A quantum dot of 19 unit cubes in three layers

Layer 1:
· · · A ·
· · · B C
· D E F G
H I · · ·

Layer 2:
· · · · ·
· · · J ·
K L M N O
· P · · ·

Layer 3:
· · · · ·
· · · · ·
Q · R S ·
· · · · ·

Layers are stacked along z, with x to the right and y up the page. Bound the lowest eigenvalue λ of the continuum −∇² in the union of A to S, with ψ = 0 on its surface. Which shared faces matter most to the lower bound?

Bounds are rounded outwards (lower ones down, upper ones up). Gaps and losses come from the printed bounds.

Enlarging the dot lowers λ, so the enclosing 5×4×3 box gives λ ≥ π²(1/25 + 1/16 + 1/9) ≥ 2.108. The ball of the same volume 19, with a radius just under 1.6554, lies lower too (Faber–Krahn), so λ ≥ π²/1.6554² ≥ 3.601. Along a wall-to-wall chord of length ℓ, the kinetic energy is at least π²/ℓ² per unit probability. Summed over the axis-parallel chords through a point, 1/ℓ² is 1/16 + 1/9 + 1/9 = 41/144 in F; 1/25 + 1/9 + 1/4 = 361/900 in N; 1/25 + 1/4 + 1/4 = 27/50 in L; 1/16 + 1/4 + 1/4 = 9/16 in D and G; 1/9 + 1/4 + 1/4 = 11/18 in B; 1/4 + 1/4 + 1/4 = 3/4 in I; and no less in A, C, E, H, J, K, M, O, P, Q, R and S. So λ ≥ 41π²/144 ≥ 2.810.

A plane section, which costs at least its own lowest level (certified separately), can replace two of the chords. Each cube then pays for its section and for the chord normal to it.

normal | sections and their lower bounds | a cheapest cube | λ ≥
x | ABFJNS 4.48; DILP 4.93; CGO 9.58; EMR 10.96; KQ 12.33; H 19.73 | N: 4.48 + π²/25 | 4.87
y | DEFGKLMNOQRS 2.26; BCJ, HIP 9.58; A 19.73 | F: 2.26 + π²/9 | 3.35
z | ABCDEFGHI 4.47; JKLMNOP 7.81; RS 12.33; Q 19.73 | E: 4.47 + π²/9 | 5.56

The inscribed 4×1×2 box DEFGLMNO gives λ ≤ 21π²/16 ≤ 12.96. A better trial state mixes the normalized ground states of four boxes, each extended by zero: u₁ on DEFGLMNO (4×1×2, level 12.96), u₂ on EFMNRS (2×1×3, level 13.44), u₃ on BCFG (2×2×1, level 14.81) and u₄ on BFJN (1×2×2, level 14.81). Where they overlap, (∫uᵢuⱼ, ∫∇uᵢ·∇uⱼ) is (0.687, 7.97) for u₁u₂; (0.216, 1.21) for u₁u₃; (0.347, 1.94) for u₁u₄; (0.0684, 0.0751) for u₂u₃; (0.291, 1.77) for u₂u₄; (0.360, 2.67) for u₃u₄. These are rounded to the safe side, and ψ = 5u₁ + 2u₂ + 3u₃ + 4u₄ has ∫ψ² ≥ 102.2168 and ∫|∇ψ|² ≤ 1114.6112, so λ ≤ 10.91.

Hersch's method gives each shared face its own number p, and adds p∫ψ² over that face to the energy on one side and −p∫ψ² on the other, which changes nothing in total. Each cube then separates into intervals with these Robin coefficients at their ends (∞ at walls), and λ is at least the lowest cube's level. The table gives each interval's two coefficients and its ground state, with rounded constants and coordinates measured within the cube, and adds up the exact levels, each rounded down.

cube | x ends: ground state | y | z | level ≥
A | (∞, ∞): sin(πx) | (−3.3, ∞): sinh(3.29(1−y)) | (∞, ∞): sin(πz) | 9.86 − 10.83 + 9.86 = 8.89
B | (∞, 1.6): sin(2.20x) | (−0.8, 3.3): sinh(0.277(1−y) + 0.084) | (∞, 0.7): sin(1.92z) | 4.83 − 0.08 + 3.68 = 8.43
C | (−1.6, ∞): sinh(1.43(1−x)) | (−0.8, ∞): sin(0.759(1−y)) | (∞, ∞): sin(πz) | −2.04 + 0.57 + 9.86 = 8.39
D | (∞, 0): sin(πx/2) | (1.2, ∞): sin(2.09(1−y)) | (∞, −0.4): sin(1.26z) | 2.46 + 4.37 + 1.59 = 8.42
E | (0, −1.8): cosh(1.88x) | (∞, ∞): sin(πy) | (∞, −0.1): sin(1.50z) | −3.56 + 9.86 + 2.26 = 8.56
F | (1.8, 0.7): cos(1.38x − 0.92) | (∞, 0.8): sin(1.96y) | (∞, 0.1): sin(1.63z) | 1.91 + 3.83 + 2.66 = 8.40
G | (−0.7, ∞): sin(0.921(1−x)) | (∞, 0.8): sin(1.96y) | (∞, 0.8): sin(1.96z) | 0.84 + 3.83 + 3.83 = 8.50
H | (∞, −3.3): sinh(3.29x) | (∞, ∞): sin(πy) | (∞, ∞): sin(πz) | −10.83 + 9.86 + 9.86 = 8.89
I | (3.3, ∞): sin(2.49(1−x)) | (∞, −1.2): sinh(0.790y) | (∞, 0.3): sin(1.74z) | 6.22 − 0.63 + 3.03 = 8.62
J | (∞, ∞): sin(πx) | (−1.6, ∞): sinh(1.43(1−y)) | (−0.7, ∞): sin(0.921(1−z)) | 9.86 − 2.04 + 0.84 = 8.66
K | (∞, −2.7): sinh(2.67x) | (∞, ∞): sin(πy) | (∞, 3.3): sin(2.49z) | −7.16 + 9.86 + 6.22 = 8.92
L | (2.7, −0.7): sin(0.257x + 0.095) | (1.9, ∞): sin(2.27(1−y)) | (0.4, ∞): sin(1.79(1−z)) | 0.06 + 5.14 + 3.20 = 8.40
M | (0.7, −1.5): cosh(1.55x + 0.49) | (∞, ∞): sin(πy) | (0.1, 1.4): cos(1.03z − 0.097) | −2.41 + 9.86 + 1.06 = 8.51
N | (1.5, 1.6): cos(1.56x − 0.77) | (∞, 1.6): sin(2.20y) | (−0.1, 2.4): sin(1.06(1−z) + 0.42) | 2.44 + 4.83 + 1.12 = 8.39
O | (−1.6, ∞): sinh(1.43(1−x)) | (∞, ∞): sin(πy) | (−0.8, ∞): sin(0.759(1−z)) | −2.04 + 9.86 + 0.57 = 8.39
P | (∞, ∞): sin(πx) | (∞, −1.9): sinh(1.80y) | (−0.3, ∞): sin(1.35(1−z)) | 9.86 − 3.24 + 1.82 = 8.44
Q | (∞, ∞): sin(πx) | (∞, ∞): sin(πy) | (−3.3, ∞): sinh(3.29(1−z)) | 9.86 + 9.86 − 10.83 = 8.89
R | (∞, −1): x | (∞, ∞): sin(πy) | (−1.4, ∞): sinh(1.14(1−z)) | 9.86 − 1.31 = 8.55
S | (1, ∞): sin(2.03(1−x)) | (∞, ∞): sin(πy) | (−2.4, ∞): sinh(2.36(1−z)) | 4.11 + 9.86 − 5.56 = 8.41

Hence λ ≥ 8.39, set by C, N and O, which beats the planes' 5.56. Subdividing tightens this. Each row below uses the optimal p on its grid for the lower bound, and Rayleigh–Ritz with piecewise triquadratic functions for the upper one. Graded parts grow as 1:3:5 from both ends.

parts per side | numbers p | functions | lower | upper | gap/upper | time
1 | 25 | 51 | 8.46 | 9.69 | 13% | 10 ms
2 equal | 328 | 759 | 8.70 | 9.48 | 8.2% | 50 ms
4 equal | 3136 | 7791 | 9.00 | 9.39 | 4.2% | 0.6 s
4 graded | 3136 | 7791 | 9.10 | 9.37 | 2.9% | 0.6 s
6 graded | 11160 | 28391 | 9.21 | 9.35 | 1.5% | 5.9 s

The undivided cubes give 8.461 with optimal p. Here one face at a time is held at p = 0, a plain Neumann cut, and the others are re-optimized.

face | size of its best p | λ ≥ | loss
J–N | 1.63 | 7.691 | 0.770
M–N | 1.56 | 8.041 | 0.420
N–O | 1.61 | 8.054 | 0.407
N–S | 2.38 | 8.078 | 0.383
B–C | 1.55 | 8.120 | 0.341
E–F | 1.79 | 8.146 | 0.315
B–F | 0.80 | 8.223 | 0.238
A–B | 3.37 | 8.294 | 0.167
B–J | 0.74 | 8.340 | 0.121
F–G | 0.73 | 8.340 | 0.121
C–G | 0.85 | 8.384 | 0.077
G–O | 0.77 | 8.394 | 0.067
M–R | 1.48 | 8.411 | 0.050
L–P | 1.92 | 8.433 | 0.028

No other face costs more than the last row. The largest p, 3.37 at A–B (tied with two others), isn't the most needed: its two cubes hold 12% of the best trial state, and those of J–N hold 34%.